Bounds from closed walks for the Hubbard model on a chain with four-rings, hexagons and four sites per cell at n = 1

Spin-½ electrons move on an infinite one-dimensional lattice with sites A, B, C and D in each cell. Each cell's bonds, with the far end's cell offset in brackets, are of four types:
  α: A–D, A–D(1), with t = 1
  β: B–C, with t = 1
  γ: B–C(1), C–B(1), with t = 1
  δ: A–C, with t = 1.5
Coordination numbers are 3 for A and B, 4 for C, and 2 for D.

  H = −Σ_bonds t T_ij + Σ_sites U d_i,

with T_ij = Σ_σ (c†_iσ c_jσ + h.c.), n_i = n_i↑ + n_i↓ and d_i = n_i↑ n_i↓. Here U = 1. There is n = 1 electron per site, and e is the ground-state energy per site. What do closed walks prove about e and ⟨d⟩?

Bounds are rounded outwards (lower ones down, upper ones up). Gaps come from the printed bounds, as does the percentage after “at least”, which is rounded down.

The Langer–Mattis bound. The lattice is bipartite, with A and B on one side and C and D on the other, so averaging over particle–hole conjugation makes every ⟨n_iσ⟩ = ½. Then b_iσ = (2n_i,−σ − 1)c_iσ has {b, b†} = 1 and ⟨{c, b†}⟩ = 0, so c and b obey Pauli's principle as two orbitals would. Since d = (c†b + b†c)/4 + n_σ/2, H is quadratic in them apart from U/4 per site, and a level ε of the hopping matrix gives the block [[ε, 0.125], [0.125, 0]] for each spin. Filling the negative levels gives
  e ≥ 0.25 − avg √(ε² + 0.0625),
where avg is the mean over that matrix's spectrum. The Fermi sea in a staggered magnetic field ±Δ has ⟨d_i⟩ = ¼ − m_i², m_i being its staggered shift of ⟨n_i↑⟩. With |U|m² ≥ 2Δm − Δ²/|U|,
  e ≤ 0.25 + Δ² − avg √(ε² + Δ²).

At wave number k the levels solve ε⁴ − (7.25 + 6 cos k + 2 cos 2k)ε² + 10 + 16 cos k + 8 cos 2k + 2 cos 3k = 0. Let w count the walks of j steps to each site, weighted by the product of their t. Then Σw², averaged over the start, is M_2j = avg ε^2j.
  From A, by j:
    1: 1.5 on C; 1 on D, D(1). Σw² = 4.25.
    2: 4.25 on A; 1.5 on B(−1), B, B(1); 1 on A(−1), A(1). Σw² = 26.8125.
    3: 10.875 on C; 5.25 on D, D(1); 4.5 on C(−1), C(1); 1.5 on C(−2), C(2); 1 on D(−1), D(2). Σw² ≈ 220.39.
    4: 26.8125 on A; 19.875 on B; 16.875 on B(−1), B(1); 13 on A(−1), A(1); 6 on B(−2), B(2); 3.25 on A(−2), A(2); 1.5 on B(−3), B(3). Σw² ≈ 2119.1.
  From B, by j:
    1: 1 on C(−1), C, C(1). Σw² = 3.
    2: 3 on B; 2 on B(−1), B(1); 1.5 on A(−1), A, A(1); 1 on B(−2), B(2). Σw² = 25.75.
    3: 9.25 on C; 8.25 on C(−1), C(1); 3 on C(−2), D, D(1), C(2); 1.5 on D(−1), D(2); 1 on C(−3), C(3). Σw² = 264.1875.
    4: 25.75 on B; 20.5 on B(−1), B(1); 19.875 on A; 16.875 on A(−1), A(1); 12.25 on B(−2), B(2); 6 on A(−2), A(2); 4 on B(−3), B(3); 1.5 on A(−3), A(3); 1 on B(−4), B(4). Σw² ≈ 2878.7.
  From C, by j:
    1: 1.5 on A; 1 on B(−1), B, B(1). Σw² = 5.25.
    2: 5.25 on C; 2 on C(−1), C(1); 1.5 on D, D(1); 1 on C(−2), C(2). Σw² = 42.0625.
    3: 10.875 on A; 9.25 on B; 8.25 on B(−1), B(1); 4.5 on A(−1), A(1); 3 on B(−2), B(2); 1.5 on A(−2), A(2); 1 on B(−3), B(3). Σw² ≈ 404.95.
    4: 42.0625 on C; 27.25 on C(−1), C(1); 15.375 on D, D(1); 14.5 on C(−2), C(2); 6 on D(−1), D(2); 4 on C(−3), C(3); 1.5 on D(−2), D(3); 1 on C(−4), C(4). Σw² ≈ 4258.2.
  From D, by j:
    1: 1 on A(−1), A. Σw² = 2.
    2: 2 on D; 1.5 on C(−1), C; 1 on D(−1), D(1). Σw² = 10.5.
    3: 5.25 on A(−1), A; 3 on B(−1), B; 1.5 on B(−2), B(1); 1 on A(−2), A(1). Σw² = 79.625.
    4: 15.375 on C(−1), C; 10.5 on D; 6.25 on D(−1), D(1); 6 on C(−2), C(1); 1.5 on C(−3), C(2); 1 on D(−2), D(2). Σw² = 739.65625.
    5: 39.8125 on A(−1), A; 36.75 on B(−1), B; 22.875 on B(−2), B(1); 16.25 on A(−2), A(1); 7.5 on B(−3), B(2); 3.25 on A(−3), A(2); 1.5 on B(−4), B(3). Σw² ≈ 7584.0.
Carried on to j = 6, this gives M_2 = (4.25 + 3 + 5.25 + 2)/4 = 3.625, M_4 = (26.8125 + 25.75 + 42.0625 + 10.5)/4 = 26.28125, M_6 = 31013/128, M_8 ≈ 2498.9, M_10 ≈ 27170 and M_12 ≈ 303790. Numbers marked ≈ are rounded from exact fractions, which the later steps use.

In x = ε², the square root has negative even derivatives and positive odd ones. So Gauss's quadrature overestimates its mean, and Radau's, with an extra node at x = 0, underestimates it.
  One Gauss node, at M_2: e ≥ 0.25 − √(3.625 + 0.0625) ≥ −1.6703.
  One Radau node, at M_4/M_2 = 7.25 with weight M_2²/M_4 = 0.5, and Δ = 0.28: 0.25 + 0.0784 − (0.5) × 0.28 − (0.5)√(7.25 + 0.0784) gives e ≤ −1.1651.
More nodes are zeros of the orthogonal polynomials P_(j+1) = εP_j − a_j P_(j−1), with a_j = 3.625, 3.625, 3312/841, 366283/116058, ≈2.0105, ≈4.6843. An equation with ≈ has rounded coefficients, and the nodes solve the exact one. Each sum is of weight × square root, and its bound is certified from unrounded values.
  Gauss, to M_6: 3364x² − 37637x + 48024 = 0 at 1.46881 and 9.71936; 0.73866 × 1.23746 + 0.26134 × 3.12760 ≈ 1.73143, so e ≥ −1.4815.
  Radau, to M_8, Δ = 0.18: 16008x² − 229622x + 594811 = 0 at 3.39296 and 10.95125; 0.30790 × 0.18000 + 0.52318 × 1.85077 + 0.16892 × 3.31416 ≈ 1.58354, so e ≤ −1.3011.
  Gauss, to M_10: x³ − 16.355x² + 59.651x − 28.701 ≈ 0 at 0.56593, 4.48764 and 11.30110; 0.46941 × 0.79274 + 0.38701 × 2.13311 + 0.14358 × 3.37099 ≈ 1.68166, so e ≥ −1.4317.
  Radau, to M_12, Δ = 0.16: x³ − 21.039x² + 126.84x − 202.76 ≈ 0 at 2.53804, 6.86635 and 11.63460; 0.26432 × 0.16000 + 0.45684 × 1.60114 + 0.16331 × 2.62525 + 0.11553 × 3.41470 ≈ 1.59699, so e ≤ −1.3213.
Walks of 16 steps give −1.4079 ≤ e ≤ −1.3290, and of 24 steps give −1.3968 ≤ e ≤ −1.3367, and of 32 steps give −1.3938 ≤ e ≤ −1.3401, in <0.1 s. By Radau's rule the lower formula is at most −1.3911.

Anderson's bound instead spreads one cell of H − μN over equivalent terms of an operator h on the sites B0 A1 B1 C1 D1 B2, numbered from 1, and takes its lowest level over all particle numbers. Sites are named by position, so B1 is site B of cell 1. The best weights, at μ = 0.5, round to
  h = −2 T_25 − T_34 − 2(T_14 + T_46)/2 − 1.5 T_24 + d_2 + 0.67(d_1 + d_6)/2 + 0.33 d_3 + d_4 + d_5 − 0.5 n_2 − 0.33(n_1 + n_6)/2 − 0.17 n_3 − 0.5 n_4 − 0.5 n_5.
With 0, 1, 2, … electrons the lowest levels are about 0.00, −3.24, −6.22, −7.67, −8.97, −9.09, −9.196, −9.09, −8.97, −7.67, −6.22, −3.24, 0.00. The proved minimum gives e ≥ [−9.1958 + 0.5 × 4]/4 ≥ −1.7990.
Below, U varies, and the best bounds' gap is relative to |upper bound|.
U | Langer–Mattis | cluster | upper bound | gap
0.25 | −1.5430 | −1.9562 | −1.5185 | 1.6%
0.5 | −1.4890 | −1.9026 | −1.4586 | 2.1%
1 | −1.3938 | −1.7990 | −1.3401 | 4.0%
2 | −1.2349 | −1.6071 | −1.1139 | 11%
4 | −0.9934 | −1.2836 | −0.7606 | 31%
The cluster is better in no row. At large U the two formulas tend to −7.25/|U| and −3.625/|U|.

At U = 1, a Hartree–Fock state (local spins up to 0.16, hardly any net spin) improves the upper bound to −1.3481, so at least 14% of the gap between the two 32-step bounds lies on the upper side. Thus −1.3938 ≤ e ≤ −1.3481. The lower bound comes from walks of 32 steps, by a separate certificate that is not shown. Since e is concave in U with slope ⟨d⟩, the chord to U = 4 gives ⟨d⟩ ≥ (−0.9934 + 1.3481)/3 ≥ 0.118, and that to U = 0 gives ⟨d⟩ ≤ (−1.3481 + 1.6025)/1 ≤ 0.255, no better than the obvious ¼. The bound −1.6025 at U = 0 is from the same Gauss rule. Uncertified, the 32-step lower bound's slope is 0.177, and the best trial state has 0.237.